Twelve impenetrable particles of unequal masses

Point particles of masses 1, 1, 1, 1, 4, 1, 1, 4, 1, 4, 4 and 4 keep that order in a hard box of length 1. H = −Σ(1/mᵢ)∂ᵢ², and ψ vanishes at every contact, so this is a billiard in a 12-simplex. Bound its ground energy E, in units of π².

Bounds are rounded outwards (lower ones down, upper ones up). Percentages come from the printed bounds.

Equal masses m are free fermions with E = 650/m, and adding mass lowers E, so 325/2 ≤ E ≤ 650.

Let s₀, …, s₁₂ be the gaps. Their product φ is positive, and its local energy Hφ/φ, whose minimum is a lower bound (Barta), is 2/(s₀s₁) + 2/(s₁s₂) + 2/(s₂s₃) + 2/(s₃s₄) + 1/(2s₄s₅) + 2/(s₅s₆) + 2/(s₆s₇) + 1/(2s₇s₈) + 2/(s₈s₉) + 1/(2s₉s₁₀) + 1/(2s₁₀s₁₁) + 1/(2s₁₁s₁₂). Apply AM–GM with the weights (8, 6, 6, 7, 2, 7, 7, 2, 8, 3, 4, 5)/65. The resulting monomial is least at s = (8, 14, 12, 13, 9, 9, 14, 9, 10, 11, 7, 9, 5)/130, so π²E ≥ 8×65³/(5⁵·6¹²·7²⁸·8²⁸·9³⁶·10¹⁰·11¹¹·12¹⁵·13¹³·14²⁸·16⁴·20⁵)^(1/65), or E ≥ 250.4.

Dropping the kinetic energy of every (k + 1)-th particle turns it into a wall that may stand anywhere. A block between walls costs e/length², and by Hölder the blocks together cost at least (Σ∛e)³. Unequal blocks are triangles and tetrahedra, certified by finite elements. Their e and all cube roots are rounded down.

k | frozen particles | blocks' masses and e | cost
1 | 1, 3, 5, 7, 9, 11 | (1) 1; (1) 1; (1) 1; (4) 1/4; (4) 1/4; (4) 1/4 | (1 + 1 + 1 + 0.629 + 0.629 + 0.629)³ ≥ 116.7
1 | 2, 4, 6, 8, 10, 12 | (1) 1; (1) 1; (4) 1/4; (1) 1; (1) 1; (4) 1/4 | (1 + 1 + 0.629 + 1 + 1 + 0.629)³ ≥ 145.3
2 | 1, 4, 7, 10 | (1, 1) 5; (4, 1) 2.812; (4, 1) 2.812; (4, 4) 5/4 | (1.709 + 1.411 + 1.411 + 1.077)³ ≥ 176.3
2 | 2, 5, 8, 11 | (1) 1; (1, 1) 5; (1, 1) 5; (1, 4) 2.812; (4) 1/4 | (1 + 1.709 + 1.709 + 1.411 + 0.629)³ ≥ 269.3
2 | 3, 6, 9, 12 | (1, 1) 5; (1, 4) 2.812; (1, 4) 2.812; (4, 4) 5/4 | (1.709 + 1.411 + 1.411 + 1.077)³ ≥ 176.3
3 | 1, 5, 9 | (1, 1, 1) 14; (1, 1, 4) 9.474; (4, 4, 4) 7/2 | (2.410 + 2.115 + 1.518)³ ≥ 220.6
3 | 2, 6, 10 | (1) 1; (1, 1, 4) 9.474; (1, 4, 1) 10.34; (4, 4) 5/4 | (1 + 2.115 + 2.178 + 1.077)³ ≥ 258.4
3 | 3, 7, 11 | (1, 1) 5; (1, 4, 1) 10.34; (4, 1, 4) 6.027; (4) 1/4 | (1.709 + 2.178 + 1.819 + 0.629)³ ≥ 254.2
3 | 4, 8, 12 | (1, 1, 1) 14; (4, 1, 1) 9.474; (1, 4, 4) 6.327 | (2.410 + 2.115 + 1.849)³ ≥ 258.9

Each particle moves in k of its k + 1 rows, so E ≥ 116.7 + 145.3 ≥ 262.0, E ≥ (176.3 + 269.3 + 176.3)/2 ≥ 310.9 and E ≥ (220.6 + 258.4 + 254.2 + 258.9)/3 ≥ 330.7. From above, try Πsᵃ, with a power a for each gap.

gap | adjacent Σ1/m | a | Σ(1/m)/(2a − 1) | mean s
s₀ | 1 | 3/2 | 1/2 | 4/52 = 0.077
s₁ | 1 + 1 = 2 | 7/4 | 4/5 | 4.5/52 = 0.087
s₂ | 1 + 1 = 2 | 7/4 | 4/5 | 4.5/52 = 0.087
s₃ | 1 + 1 = 2 | 7/4 | 4/5 | 4.5/52 = 0.087
s₄ | 1 + 1/4 = 5/4 | 3/2 | 5/8 | 4/52 = 0.077
s₅ | 1/4 + 1 = 5/4 | 3/2 | 5/8 | 4/52 = 0.077
s₆ | 1 + 1 = 2 | 7/4 | 4/5 | 4.5/52 = 0.087
s₇ | 1 + 1/4 = 5/4 | 3/2 | 5/8 | 4/52 = 0.077
s₈ | 1/4 + 1 = 5/4 | 3/2 | 5/8 | 4/52 = 0.077
s₉ | 1 + 1/4 = 5/4 | 3/2 | 5/8 | 4/52 = 0.077
s₁₀ | 1/4 + 1/4 = 1/2 | 5/4 | 1/3 | 3.5/52 = 0.067
s₁₁ | 1/4 + 1/4 = 1/2 | 5/4 | 1/3 | 3.5/52 = 0.067
s₁₂ | 1/4 | 1 | 1/4 | 3/52 = 0.058

With Σ(2a + 1) = 52 and the fourth column's sum, Dirichlet's integral gives π²E ≤ 51×50×(929/120)/4. A polynomial factor improves on it:

degree | terms | E ≤ | excess over 330.7 | time
0 | 1 | 500.1 | 51% | 8 ms
1 | 13 | 487.9 | 48% | 10 ms
2 | 91 | 456.5 | 38% | 30 ms
3 | 455 | 443.7 | 34% | 0.6 s

So 330.7 ≤ E ≤ 443.7, where the lower bound is that of k = 3. The last trial state has the mean gaps (0.073, 0.092, 0.092, 0.092, 0.079, 0.079, 0.092, 0.078, 0.078, 0.078, 0.059, 0.059, 0.049).